The 4pσ level of Be³⁺ beside an antiproton at R = 4 bohr

An electron in ℝ³ has H = −½Δ − 4/r_A + 1/r_B in atomic units, with A and B fixed 4 apart. In ξ = (r_A+r_B)/4 and η = (r_B−r_A)/4, 4pσ has axial angular momentum m = 0, 2 nodes in ξ and one node in η. We enclose the 4pσ eigenvalue E.

Bounds are rounded outwards (lower ones down, upper ones up). Gaps and percentages come from the printed numbers, unless stated otherwise.

At R = 0 the level is the 4p state of charge 3, at −9/32. At large R, 4pσ becomes A's n = 4 parabolic state with n₁ = 2, n₂ = 1, at −1/2.

With E = −(1/8)p², 2r_Ar_B(H−E) splits into
X = −∂(ξ²−1)∂ + p²(ξ²−1) − 12ξ on ξ > 1 and Y = −∂(1−η²)∂ + p²(1−η²) − 20η on |η| < 1.
Let α be X's third eigenvalue, and β Y's second. Both grow with p, and they cancel at the p of 4pσ. So any p and λ with α ≥ λ ≥ −β prove E ≥ −(1/8)p², and the reverse inequalities prove the reverse.

For a lower bound take p = 1.69 and λ = 1, and put ν = 12/2p = 600/169 and x = 3.38(ξ−1). Expand in Laguerre functions, f = e^(−x/2) Σ cₖLₖ(x). X is the diagonal 6.76(k+1/2) − ν(ν−1) − 12, plus D†D with D = x d/dx + x/2 − 431/169. D†D is a sum of squares that link neighbouring k. Dropping the squares that reach k ≥ 4 can only lower X − 1. It leaves a diagonal tail ≥ 8.36 and this form, exact in the proof and rounded here:
−18.67c₀² − 11.91c₁² − 5.154c₂² + 1.606c₃² + (2.550c₀ + c₁)² + (1.550c₁ + 2c₂)² + (0.5503c₂ + 3c₃)².
Gaussian elimination, here and below on the exact form, gives the pivots −12.2 (c₀), −7.98 (c₁), 0.354 (c₂), 2.90 (c₃). Each negative one counts an eigenvalue under λ, and with 2 negative pivots, α ≥ 1.

On series Σ (2l+1)uₗPₗ(η) of Legendre polynomials, Y + 1 has the form Σ [(2l+1)(l²+l−19)uₗ² + 20(l+1)(uₗ−uₗ₊₁)² + 2.8561(l+1)(l+2)(uₗ−uₗ₊₂)²/(2l+3)]. Dropping the squares that reach l ≥ 7 leaves a tail ≥ 37 and this symmetric 7×7 band matrix:
l | diagonal | to l+1 | to l+2 | pivot
0 | 2.904 | −20 | −1.904 | 2.90
1 | 12.43 | −40 | −3.427 | −125
2 | 41.80 | −60 | −4.896 | 63.1
3 | 100.8 | −80 | −6.347 | 46.5
4 | 201.7 | −100 | −7.789 | 47.6
5 | 347.3 | −120 | – | 85.3
6 | 426.8 | – | – | 201
With one negative pivot, β ≥ −1 and E ≥ −(1/8)(1.69)² ≥ −0.3571.

For an upper bound keep every square, but set the coefficients with k ≥ 4 or l ≥ 7 to zero, which can only raise α and β. At p = 1.675, λ = 0.9 and ν = 240/67, X − 0.9 gives
−18.80c₀² − 12.10c₁² − 5.399c₂² + 1.301c₃² + (2.582c₀ + c₁)² + (1.582c₁ + 2c₂)² + (0.5821c₂ + 3c₃)² + (−0.4179c₃)²,
with pivots −12.1 (c₀), −8.05 (c₁), 0.184 (c₂), −6.12 (c₃), so α < 0.9. Y + 0.9 gives Σ [(2l+1)(l²+l−19.1)uₗ² + 20(l+1)(uₗ−uₗ₊₁)² + 2.805625(l+1)(l+2)(uₗ−uₗ₊₂)²/(2l+3)]:
l | diagonal | to l+1 | to l+2 | pivot
0 | 2.770 | −20 | −1.870 | 2.77
1 | 12.07 | −40 | −3.367 | −132
2 | 41.18 | −60 | −4.810 | 61.6
3 | 99.90 | −80 | −6.235 | 44.1
4 | 200.6 | −100 | −7.652 | 38.0
5 | 355.2 | −120 | – | 24.9
6 | 575.8 | – | – | −241
With 2 negative pivots, β < −0.9 and E < −0.3507.

Keeping N Laguerre and L Legendre terms, and tuning p, gives these bounds on E. The spreads are the distances between the two bounds on α, and on β, at the true p.
N | L | α spread | β spread | lower | upper | gap/(−E) | time
0 | 0 | – | – | −1.26 | none | – | 7 ms
4 | 3 | 0.004 | 14 | −0.553 | −0.240 | 89% | 9 ms
4 | 5 | 0.004 | 2 | −0.391 | −0.344 | 13% | 8 ms
4 | 7 | 0.004 | 0.03 | −0.35364 | −0.35285 | 0.22% | 8 ms
5 | 9 | 0.0002 | 8×10⁻⁵ | −0.3529823 | −0.3529761 | 0.0018% | 7 ms
6 | 11 | 2×10⁻⁵ | 5×10⁻⁸ | −0.35297892 | −0.35297855 | 0.00010% | 9 ms
8 | 11 | 2×10⁻⁷ | 5×10⁻⁸ | −0.3529787536 | −0.3529787474 | 1.8×10⁻⁶% | 9 ms
The first row, with no squares, solves 10p + 6/p − 36/p² = 30. With long cuts but one whole group of squares omitted, the bound is −0.861 without 20(1−η) (144% too low), −0.457 without D†D (29% too low) and −0.395 without p²(1−η²) (12% too low).

Uncertified, the eigenfunctions of X and Y for 4pσ have ⟨ξ⟩ = 2.248, ⟨ξ²⟩ = 6.485, ⟨η⟩ = 0.544 and ⟨η²⟩ = 0.394. So ⟨1/r_A⟩ = (1/2)(2.248 + 0.544)/(6.485 − 0.394) = 0.229, ⟨1/r_B⟩ = (1/2)(2.248 − 0.544)/(6.485 − 0.394) = 0.140. Their unrounded values give ⟨−½Δ⟩ = 0.424 and, by the virial theorem, dE/dR = −0.018.

Going through the united atom's n = 4 shell, cuts that reach a gap of 0.01% before rounding give:
level | ξ, η nodes | p | N | L | E
4sσ | 3, 0 | 1.8 | 8 | 7 | [−0.38490, −0.38487]
4pσ | 2, 1 | 1.7 | 5 | 9 | [−0.35299, −0.35297]
4pπ | 2, 0 | 1.7 | 5 | 7 | [−0.37088, −0.37085]
4dσ | 1, 2 | 1.5 | 4 | 9 | [−0.28977, −0.28973]
4dπ | 1, 1 | 1.6 | 4 | 8 | [−0.32929, −0.32927]
4dδ | 1, 0 | 1.7 | 4 | 7 | [−0.35273, −0.35272]
4fσ | 0, 3 | 1.4 | 4 | 10 | [−0.23443, −0.23440]
4fπ | 0, 2 | 1.5 | 4 | 9 | [−0.27474, −0.27473]
4fδ | 0, 1 | 1.6 | 3 | 8 | [−0.30760, −0.30759]
4fφ | 0, 0 | 1.6 | 3 | 6 | [−0.33203, −0.33200]
This proves 4sσ < 4pπ < 4pσ < 4dδ < 4fφ < 4dπ < 4fδ < 4dσ < 4fπ < 4fσ.